CH₃ torsion in methoxyacetonitrile: the A–E splitting

The CH₃ group of methoxyacetonitrile (SMILES COCC#N), with the dihedral C–C–O–C near 70°, turns about its C–O bond. In cm⁻¹, on 2π-periodic functions,

H = −5.35 d²/dφ² + V, V = 877(1 − cos 3φ)/2 − (1 − cos 6φ)/2.

V was fitted to MP2/def2-TZVP energies along a relaxed scan, and F = 5.35 comes from the reduced moment of inertia; the rounded numbers define H.

H mixes the waves exp(imφ) only within a class of m modulo 3. Let E_A and E_E be the lowest levels for m ≡ 0 and m ≡ 1, and bound δ = E_E − E_A. All claims are about this model, not about experiment.

Bounds, including derived ones, are rounded outwards (lower ones down, upper ones up). Widths, ratios and the difference of two Ritz values come from the printed numbers.

With c = cos 3φ, V = 437.5 − 438.5c + c² ≥ 0. The positive function exp(bc) has local energy Hψ/ψ = V + 48.15(bc − b²(1 − c²)). At b = 2 that is 244.9 − 342.2c + 193.6c², least at c = 0.884, so by Barta's inequality both levels are at least 93.68.

In plane waves the diagonal is 5.35m² + 438, and m is coupled to m ± 3 by −219.25 and to m ± 6 by 0.25. For E_E keep the 5 waves m = −5, −2, 1, 4, 7, whose diagonal entries are 571.75, 459.4, 443.35, 523.6, 700.15. The lowest eigenvector of this block is about (0.266, 0.565, 0.641, 0.419, 0.155), and gives E_E ≤ 107.3.

Since V ≥ 0 and E_E ≤ 107.3, on the omitted waves H − E_E is at least the diagonal matrix 5.35m² − 107.3, which is 235.1 at m = −8, 427.7 at m = 10, 540.05 at m = −11 and 796.85 at m = 13, and larger beyond. Eliminating them (a Schur complement) therefore takes at most Σₘ H_am H_mb/(5.35m² − 107.3) from the block, as a matrix in a and b. The corners lose 219.25²/235.1 + 0.25²/540.05 = 204.47 at m = −5 and 219.25²/427.7 + 0.25²/796.85 = 112.39 at m = 7; the off-diagonal entries beside them lose −0.233 and −0.128, and the diagonal loses 0.000266 at m = −2 and 0.000146 at m = 4. With 80.0 subtracted from its diagonal, the lowered block has the positive pivots 287.3, 212.4, 137.5, 94.69, 2.5. So E_E ≥ 80.0.

Keeping more waves of least |m| in each class gives (fewer than 3 do not bound δ, and are left out):

waves | E_A | E_E | δ | width/final δ | time
3 | [−755, 152] | ≤ 155.2 | no bound | – | 7 ms
5 | [89.3, 105.8] | [80.0, 107.3] | [−26, 18] | 590000 | 20 ms
7 | [99.17, 99.85] | [98.9, 100.1] | [−1.0, 1.0] | 27000 | 30 ms
9 | [99.439, 99.457] | [99.434, 99.467] | [−0.023, 0.028] | 680 | 40 ms
11 | [99.44426, 99.44450] | [99.44426, 99.44481] | [−0.00024, 0.00055] | 11 | 70 ms
13 | [99.4443150, 99.4443170] | [99.4443893, 99.4443945] | [7.23×10⁻⁵, 7.95×10⁻⁵] | 0.096 | 100 ms
15 | [99.4443153909, 99.4443154003] | [99.444390195, 99.444390226] | [7.4794×10⁻⁵, 7.4836×10⁻⁵] | 0.00056 | 100 ms
17 | [99.44431539213, 99.44431539217] | [99.44439019995, 99.44439020007] | [7.480778×10⁻⁵, 7.480794×10⁻⁵] | 2.1×10⁻⁶ | 200 ms

With 3 waves the omitted floor, 133.75 at |m| = 5, is not above the rounded upper bound 155.2, so E_E has no Schur bound. Barta's bound misses E_A by 5.8, or 78000 times δ, and the Schur bound overtakes it with 7 waves. The two levels' brackets separate with 13 waves. The difference of two Ritz values is no bound: with 11 waves it is 0.00031. For methoxyacetonitrile the splitting is 2.2426 to 2.2427 MHz, 1.40×10⁻⁵ of the free rotor's value 5.35 cm⁻¹.

Changing one thing at a time:

change | waves | E_A | δ | lower end/7.480778×10⁻⁵
CD₃ (F = 2.75) | 21 | [71.934, 71.935] | [7.653×10⁻⁸, 7.654×10⁻⁸] | 0.00102
CT₃ (F = 1.89) | 25 | [59.861, 59.862] | [5.187×10⁻¹⁰, 5.188×10⁻¹⁰] | 6.93×10⁻⁶
cos 6φ term dropped | 17 | [99.640, 99.641] | [7.42046×10⁻⁵, 7.42048×10⁻⁵] | 0.992
coefficient 877 lowered to 750 | 15 | [91.692, 91.693] | [0.0002392, 0.0002393] | 3.20
coefficient 877 raised to 1000 | 17 | [106.43, 106.44] | [2.602×10⁻⁵, 2.603×10⁻⁵] | 0.348

Without the term in cos 6φ H is Mathieu's operator with q = 877/48.15 ≈ 18.2139. The deep-well formula 288.9·√(2/π)·q^(3/4)·exp(−4√q) gives 7.836×10⁻⁵, which is 1.06 times the certified 7.42046×10⁻⁵.

Gaps and ratios use the printed bounds unless stated. Intermediate decimals and uncertified values are each rounded from full precision. The final splitting is the row with 17 waves.